Weighted Anderson clusters for the spin-1 Heisenberg bond-alternating chain with three-site exchange

Each cell n ∈ ℤ has spins aₙ and bₙ of length 1 (ħ = 1), and

H = Σₙ [aₙ·bₙ − bₙ·aₙ₊₁ − 0.1 ({aₙ·bₙ, bₙ·aₙ₊₁} + {bₙ·aₙ₊₁, aₙ₊₁·bₙ₊₁})],

where braces are an anticommutator. Bound the ground-state energy per cell, e, by sharing each coupling among its copies in a finite cluster, equally and then optimally.

Gaps come from the printed, rounded bounds.

If the translates of K add up to H, then e is at least K's lowest level. All bounds are verified and rounded outwards. On the consecutive sites a₁, b₁, a₂, b₂ (written a₁…b₂), equal shares give

K = (1/2) (a₁·b₁ + a₂·b₂) − b₁·a₂ − (1/10) ({a₁·b₁, b₁·a₂} + {b₁·a₂, a₂·b₂}).

For total spin 0, with a₁ + b₁ of length 0, 1 or 2, the matrix is [[−2, −4√3/15, 0], [−4√3/15, −7/10, −√15/6], [0, −√15/6, 31/10]]. The sectors of K begin at −2.1551 for total spin 0 (3 multiplets), −1.874 for 1 (6), −1.523 for 2 (6), −1 for 3 (3) and −0.4 for 4 (1). The lowest is a root of 125λ³ − 50λ² − 950λ − 564. So e ≥ −2.156.

On a₁…a₃, equal shares give

K = (1/2) (a₁·b₁ + a₂·b₂) − (1/2) (b₁·a₂ + b₂·a₃) − (1/20) ({a₁·b₁, b₁·a₂} + {a₂·b₂, b₂·a₃}) − (1/10) {b₁·a₂, a₂·b₂}.

The lowest sectors of K begin at −1.762 for total spin 0 (6 multiplets), −2.2043 for 1 (15), −1.898 for 2 (15) and −1.544 for 3 (10). So e ≥ −2.205.

The lowest multiplet has ⟨a₁·b₁⟩ = −1.99 and ⟨a₂·b₂⟩ = −1.78; ⟨b₁·a₂⟩ = 0.22 and ⟨b₂·a₃⟩ = 0.85; ⟨{a₁·b₁, b₁·a₂}⟩ = −0.66 and ⟨{a₂·b₂, b₂·a₃}⟩ = −2.54. To first order, moving part of a positive coupling to a copy with a higher mean, or of a negative coupling to a copy with a lower mean, raises the level, though the joint optimum need not follow this for every copy. Optimizing and rounding gives

K = 0.2 a₁·b₁ + 0.8 a₂·b₂ − 0.8 b₁·a₂ − 0.2 b₂·a₃ − 0.1 {a₁·b₁, b₁·a₂} − 0.1 {b₁·a₂, a₂·b₂}.

The lowest sectors of K begin at −2.057 for total spin 0, −2.118 for 1, −1.988 for 2 and −1.804 for 3. So e ≥ −2.118. This cluster's −2.115 in the table below uses the shares before rounding.

Matrix-product states of bond dimension χ give e ≤ −1.894 (χ = 2), −2.0957 (χ = 4), −2.0995 (χ = 8) and −2.0999 (χ = 16 to 48). For 8 of the 12 clusters tried, picked by their results, the table has the lower bound with equal shares, that level's total spin, and the bound with optimized shares. A gap is the distance to −2.0999 as a fraction of |e| ≈ 2.0999.

cluster | spins | states | equal shares | total spin | gap | optimized | gap | time
a₁…b₂ | 4 | 81 | −2.156 | 0 | 2.7% | −2.156 | 2.7% | 0.01 s
a₁…a₃ | 5 | 243 | −2.205 | 1 | 5.0% | −2.115 | 0.72% | 0.05 s
b₁…a₄ | 6 | 729 | −2.143 | 2 | 2.1% | −2.1076 | 0.37% | 0.1 s
a₁…a₄ | 7 | 2187 | −2.164 | 1 | 3.1% | −2.1039 | 0.19% | 0.3 s
b₁…b₄ | 7 | 2187 | −2.164 | 1 | 3.1% | −2.1039 | 0.19% | 0.3 s
a₁…b₄ | 8 | 6561 | −2.126 | 0 | 1.2% | −2.1036 | 0.18% | 3 s
b₁…a₅ | 8 | 6561 | −2.144 | 0 | 2.1% | −2.1038 | 0.19% | 3 s
a₁…a₅ | 9 | 19683 | −2.146 | 1 | 2.2% | −2.1015 | 0.076% | 5 s

So −2.1015 ≤ e ≤ −2.0999. The lower bound comes from the row a₁…a₅, by a separate certificate that is not printed. Optimized, a₁…a₃ already beats the −2.126 of eight spins with equal shares. On b₁…b₄ optimizing gains 0.0601. With the rest kept equal, reweighting aₙ·bₙ alone recovers 68% of the unrounded gain; bₙ·aₙ₊₁ alone, 77%; {aₙ·bₙ, bₙ·aₙ₊₁} and {bₙ·aₙ₊₁, aₙ₊₁·bₙ₊₁} alone, 71% (separate gains need not add up).

On a₁…a₅, the rounded shares below, listed from left to right, prove e ≥ −2.111. This cluster's −2.1015 in the table above uses the shares before rounding. At the optimum, some state of the lowest level gives all copies of a term one mean. The means are uncertified.

term | copies' means at equal shares | new shares | common mean at the optimum | trial state
aₙ·bₙ | −1.97, −1.94, −1.92, −1.75 | 0.02, 0.3, 0.43, 0.25 | −1.897 | −1.901
bₙ·aₙ₊₁ | 0.36, 0.39, 0.46, 0.86 | −0.15, −0.41, −0.36, −0.08 | 0.493 | 0.480
{aₙ·bₙ, bₙ·aₙ₊₁} | −1.07, −1.14, −1.37, −2.53 | −0.02, −0.04, −0.03, −0.01 | −1.443 | −1.405
{bₙ·aₙ₊₁, aₙ₊₁·bₙ₊₁} | −1.05, −1.12, −1.22 | −0.01, −0.05, −0.04 | −1.442 | −1.405

Periodic rings have the uncertified energies per cell −2.0864 for 3 cells (above [−2.1015, −2.0999]), −2.1033 for 4 (below) and −2.0989 for 5 (above).

With coupling J on {aₙ·bₙ, bₙ·aₙ₊₁} and {bₙ·aₙ₊₁, aₙ₊₁·bₙ₊₁}, the cluster a₁…a₃ has these rounded best shares. The upper bounds use χ ≤ 16.

J | equal-share bound | shares of aₙ·bₙ | bₙ·aₙ₊₁ | {aₙ·bₙ, bₙ·aₙ₊₁} | e ≥ | e ≤
−0.05 | −2.361 | 0.25, 0.75 | −0.7, −0.3 | −0.05, 0 | −2.314 | −2.272
−0.15 | −2.171 | 0.1, 0.9 | −0.8, −0.2 | −0.1, −0.05 | −2.00709 | −2.00663
−0.2 | −2.276 | 0.1, 0.9 | −0.8, −0.2 | −0.1, −0.1 | −2.0306 | −2.0261
−0.3 | −2.692 | 0.25, 0.75 | −1, 0 | −0.25, −0.05 | −2.482 | −2.365